Bounds on ground-state correlations in the extended Hubbard model of polypentalene ladder

An infinite chain of C3H units is modelled by one π orbital on each of the sites A, B, C (carbon). Each cell's bonds, with the far end's cell offset in brackets, are of three types:
  α: A–C, C–B(1), with t = 2.4
  β: B–A(1), with t = 2.4
  γ: A–B, with t = 2.2
Coordination numbers are 3 for A and B, and 2 for C.

  H = Σ_bonds [−t T_ij + V q_i q_j] + Σ_sites (U/2) q_i²,

with T_ij = Σ_σ (c†_iσ c_jσ + h.c.) and q_i = n_i − 1. Here V = 3 and U = 10. Energies are in eV. There is n = 1 electron per site, and e is the ground-state energy per site. What can be proved about ⟨q(C0)²⟩ and ⟨S(A0)·S(B0)⟩, with S_i the spin at i, and about other local means, in any ground state averaged over the translations and point symmetries of H? Sites are named by position, so B1 is site B of cell 1.

Bounds and proved ranges are rounded outwards (lower ends down, upper ends up). Percentages and ratios come from the printed numbers.

Averaging also over spin rotations changes none of the means bounded here. The state's expectation values (moments) have the given density, and obey four more kinds of constraint. Minimizing and maximizing a mean over all symmetric moments that do so is a semidefinite program, whose dual certifies the range.

Positivity: ⟨O†O⟩ ≥ 0 for every O on one bond, and for all linear combinations of the following. Operators are taken from windows: those of radius 0 to 2, counted in bonds, around the site A0 hold 1, 4 and 9 sites. The largest supplies c_i; b_i. That of radius 1 supplies S_i; {n_i, n_i²}; c_i c_i; c†_i c_j; c_i c_j; ñ_i c_j; S_i c_j; c†_i c_j c_j; S_i S_j; c†_i c_j c_k; S_i c_l. Here a pair i, j is a bond; a triple i, j, k is any three connected sites; l is two bonds from i; ñ_i = n_i − 1; b_iσ = (2n_i,−σ − 1)c_iσ. Adjoints and all spin components are included. Positivity is also imposed for all O on the sites A0 C0 B1, B0 A1 C1, A0 B0 C0 and A0 B0 A1. These involve 764 moments and give e ≥ −2.201.

Energy: a ground state lies below every trial state. Uncorrelated sites, filled at random so as to minimize just the on-site terms, have energy 0. A Hartree–Fock state in a quadrupled cell (local spins up to 0.33, hardly any net spin) gives e ≤ −1.614. Matrix-product states of bond dimension 16, 40 and 100 give e ≤ −1.749, −1.808 and −1.831. So the moments' energy is held below −1.831.

Stationarity: ⟨[H, O]⟩ = 0 for every number-conserving O. A search among O of low degree gave nine independent equations with no new moments, raising the bound to −2.199. An example follows. We write X_ij = Σ_σ (c†_iσ c_jσ + h.c.)(n_i,−σ − ½).
O = Σ_σ c†_iσ c_jσ − h.c., with i = C1, j = A1, gives after merging equivalent terms
  −4.8⟨q(A1)⟩ + 4.8⟨q(C1)⟩ − 7⟨X(A1,C1)⟩ + 7⟨X(C1,A1)⟩ + 2.2⟨T(B1,C1)⟩ − 2.4⟨T(A1,B2)⟩ + 2.4⟨T(B0,C1)⟩ − 3⟨q(B1) T(A1,C1)⟩ + 3⟨q(A1) T(C1,B2)⟩ − 3⟨q(B0) T(A1,C1)⟩ = 0.
From the best trial state's unrounded means these terms are about 0.01488, 0.02976, 0.03906, 0.04109, −0.20726, 0.00859, 0.08486, −0.03405, −0.00834 and 0.03060, with sum −0.00081. Without stationarity, the moments found at the lowest and highest ⟨q(C0)²⟩ make it 0.28 and −0.05.

Stability: the state is a ground state of H − μN for some chemical potential μ, so ⟨O†[H − μN, O]⟩ ≥ 0. This is imposed for linear combinations of one-site operators from the window of radius 1. Since μ is unknown, they have to conserve N. For Hermitian O it is the sum rule ⟨[O, [H, O]]⟩ ≥ 0:
  O = q(C0) gives 4.8⟨T(A0,C0)⟩ ≥ 0.

The table has the proved ranges as constraints are added, and then as some are weakened again.
constraints | ⟨q(C0)²⟩ | ⟨S(A0)·S(B0)⟩ | seconds
single bonds and energy | 0.000 to 1.000 | −0.734 to 0.241 | 0.3
positivity and energy | 0.061 to 0.683 | −0.489 to 0.164 | 10
+ stationarity | 0.123 to 0.602 | −0.444 to 0.150 | 9
+ stability | 0.123 to 0.602 | −0.444 to 0.150 | 10
all four, with the mean-field ceiling −1.614 | 0.075 to 0.679 | −0.507 to 0.173 | 9
no energy ceiling | 0.000 to 1.000 | −0.650 to 0.250 | 8
no energy ceiling and no stability | 0.000 to 1.000 | −0.650 to 0.250 | 8
For ⟨q(C0)²⟩, stationarity narrows the range by 23%. With no ceiling it is 2.1 times as wide. For ⟨S(A0)·S(B0)⟩, stationarity narrows the range by 9.0%. With no ceiling it is 1.5 times as wide.

With all constraints, and P_ij = c†_i↑ c†_i↓ c_j↓ c_j↑ + h.c., the proved ranges are these, beside uncertified values.
mean | bonds apart | proved range | best trial state | mean field
⟨q(A0)⟩ | 0 | −0.089 to 0.104 | −0.003 | −0.005
⟨q(C0)⟩ | 0 | −0.208 to 0.178 | 0.006 | 0.010
⟨q(C0)²⟩ | 0 | 0.123 to 0.602 | 0.264 | 0.289
⟨q(A0)²⟩ | 0 | 0.205 to 0.607 | 0.294 | 0.318
⟨T(A0,B0)⟩ | 1 | −0.030 to 1.396 | 0.566 | 0.578
⟨T(A0,C0)⟩ | 1 | 0.585 to 1.347 | 1.037 | 0.995
⟨T(B0,A1)⟩ | 1 | 0.098 to 1.563 | 0.956 | 0.912
⟨S(A0)·S(B0)⟩ | 1 | −0.444 to 0.150 | −0.071 | −0.063
⟨S(B0)·S(A1)⟩ | 1 | −0.467 to 0.135 | −0.223 | −0.162
⟨S(A0)·S(C0)⟩ | 1 | −0.384 to 0.009 | −0.263 | −0.189
⟨S(B0)·S(C1)⟩ | 2 | −0.376 to 0.175 | 0.066 | 0.098
⟨q(A0) q(B0)⟩ | 1 | −0.470 to 0.111 | −0.062 | −0.051
⟨q(A0) q(C0)⟩ | 1 | −0.467 to −0.031 | −0.120 | −0.125
⟨q(B0) q(A1)⟩ | 1 | −0.479 to 0.075 | −0.109 | −0.107
⟨q(B0) q(C0)⟩ | 2 | −0.275 to 0.450 | 0.003 | −0.004
⟨P(A0,B0)⟩ | 1 | −0.210 to 0.259 | 0.038 | 0.049

The sign of the spin correlation is left open for ⟨S(A0)·S(B0)⟩, ⟨S(B0)·S(A1)⟩, ⟨S(A0)·S(C0)⟩ and ⟨S(B0)·S(C1)⟩. The ranges exclude none of the mean-field values. The energy itself is known to 20% of the 1.831 gained over the uncorrelated sites: −2.199 ≤ e ≤ −1.831 eV.